25 + 7 + 4 unequal charges on the sphere S³ with the Yukawa repulsion exp(−2r)/r

36 classical particles lie on the unit sphere in ℝ⁴: 25 of kind A with charge q = 1, 7 of kind B with charge q = 3 and 4 of kind C with charge q = 10. A pair at chord distance r has the energy qq′ times exp(−2r)/r. Enclose the lowest total energy E₀.

Bounds are rounded outwards (lower ones down, upper ones up). Unless stated otherwise, gaps come from the printed bounds, and shares of the gap are rounded so that they add up.

Write exp(−2r)/r as f(t), with t = x·y = 1 − r²/2. The zonal polynomials of S³ are P₁ = t, P₂ = (4t² − 1)/3, P₃ = 2t³ − t, P₄ = (16t⁴ − 12t² + 1)/5, … By the addition theorem, Σ_ij z_i z_j P_k(t_ij) ≥ 0 for any weights z.

First take z = q. Then any h = Σ c_k P_k ≤ f with c₁, c₂, … ≥ 0 gives E₀ ≥ [7396c₀ − 488h(1)]/2, as Σq = 86 and Σq² = 488. That is the Delsarte–Yudin problem for M = 1849/122 ≈ 15.156 equal particles. If their low multipoles vanished, a particle's partners would have Σ t^j = M⟨t^j⟩ − 1, with the uniform average ⟨t^j⟩, that is −1, 2.7889, −1, 0.8945, −1, … The best h of degree m touches f at the nodes t of their Gauss or Radau rule, with weights w, and proves 244 Σ w f. The table uses the unrounded t and w.
m | t (w) | f(t) | lower bound
1 | −0.071 (14.16) | 0.03661 | 126.4
2 | −1 (2.57), 0.136 (11.58) | 0.009158, 0.05488 | 160.8
3 | −0.593 (5.85), 0.297 (8.3) | 0.01578, 0.07876 | 182.1
4 | −1 (0.34), −0.536 (5.85), 0.311 (7.97) | 0.009158, 0.01713, 0.08137 | 183.3

A single h touches f at the same t for all pairs, whatever their charges. Instead give pairs of the kinds a and b their own h_ab = c_ab + Σ G_k[a, b] P_k ≤ f. If the matrices G_k are positive semidefinite, each multipole term T_k = ½ Σ_ij q_i q_j G_k[a_i, a_j] P_k(t_ij) is nonnegative, and E is a constant plus Σ_pairs qq′(f − h_ab) + Σ T_k. A certificate of degree 3, checked in interval arithmetic, is
h_AA = 0.07603 + 0.1765 P₁ + 0.1598 P₂ + 0.1207 P₃
h_AB = 0.07659 + 0.163 P₁ + 0.1423 P₂ + 0.0912 P₃
h_AC = 0.07211 + 0.1311 P₁ + 0.0984 P₂ + 0.0454 P₃
h_BB = 0.07567 + 0.1506 P₁ + 0.1268 P₂ + 0.0691 P₃
h_BC = 0.06959 + 0.1211 P₁ + 0.0877 P₂ + 0.0343 P₃
h_CC = 0.06202 + 0.0974 P₁ + 0.0607 P₂ + 0.0171 P₃
The G_k pass an exact positivity test, with determinants 1.3×10⁻¹⁰, 5.2×10⁻¹⁰, 5.3×10⁻¹⁰. The constant is qq′c_ab for each pair, less ½q² Σ_k G_k[a, a] for each particle:
E₀ ≥ 300 × 0.07603 + 525 × 0.07659 + 1000 × 0.07211 + 189 × 0.07567 + 840 × 0.06959 + 600 × 0.06202 − 12.5 × 0.457 − 31.5 × 0.3465 − 200 × 0.1752 = 193.43073.

Semidefinite programs give the best certificates. The middle columns are the dual optimum's nearest shell with at least 0.05 partners, as t (partners), and are uncertified.
degree | A around A | A around B | A around C | B around B | B around C | C around C | lower bound | seconds
1 | 0.036 (24) | 0.012 (25) | −0.068 (25) | −0.013 (6) | −0.094 (7) | −0.18 (3) | 127.9 | 0.1
2 | 0.298 (19.62) | 0.261 (21.82) | 0.138 (18.8) | 0.222 (4.67) | 0.095 (5.46) | −0.048 (2.99) | 164.9 | 0.2
3 | 0.55 (13.75) | 0.49 (10.32) | 0.291 (15.27) | 0.428 (4.05) | 0.224 (4.69) | 0.007 (2.06) | 193.5 | 0.2
5 | 0.701 (8.14) | 0.599 (5.47) | 0.372 (13.94) | 0.497 (4.69) | 0.265 (3.26) | 0.003 (2.4) | 206.24 | 0.3
7 | 0.749 (4.7) | 0.623 (7.69) | 0.425 (11.36) | 0.484 (1.77) | 0.271 (4.77) | 0.042 (1.23) | 209.23 | 0.5
12 | 0.744 (4.48) | 0.634 (7.42) | 0.429 (11.66) | 0.504 (1.62) | 0.281 (4.42) | 0.042 (1.14) | 209.495 | 1.1
20 | 0.744 (4.48) | 0.634 (7.42) | 0.429 (11.66) | 0.504 (1.62) | 0.281 (4.42) | 0.042 (1.14) | 209.495 | 1.8

The best of 800 numerical descents has its nearest pairs in these ranges (up to four in a row).
pairs | t (partners) | energy of all such pairs
A around A | 0.82 to 0.65 (4.56), 0.57 to −0.98 (19.44) | 30.245
A around B | 0.69 to 0.41 (6.43), 0.31 to −0.86 (18.14), −0.97 to −0.99 (0.43) | 39.902
A around C | 0.49 to 0.28 (11.25), 0.21 to 0.14 (1), 0.05 to −0.72 (12), −0.85 (0.5) | 64.799
B around B | 0.57 to 0.47 (3.14), 0.4 (0.29), 0.02 (0.29), −0.07 (0.29) | 17.406
B around C | 0.32 to 0.23 (3), −0.29 to −0.43 (2.75), −0.5 to −0.53 (0.5), −0.62 (0.25) | 36.816
C around C | 0.07 to 0.02 (2), −0.49 (0.5), −0.98 (0.5) | 21.072
So 209.495 ≤ E₀ ≤ 210.240. Relative to the upper bound, the gap is 13% with a single h of degree 4, and with matrices 39% at degree 1, 22% at 2, 8.0% at 3, 1.9% at 5, 0.48% at 7, 0.35% at 12 and 0.35% at 20.

From unrounded values, the last gap comes from f − h on AC pairs (17%), f − h on AA pairs (14%), f − h on AB pairs (14%), T₇ (14%) and other terms, each no larger (41% in all). In the degree-20 certificate, the top eigenvectors of G₁, G₂, …, times the charges, weight a C 6.59, 4.87, 2.87, 0.88, −0.75, −1.69, −1.66, −0.36 times as much as an A, against the charge ratio 10.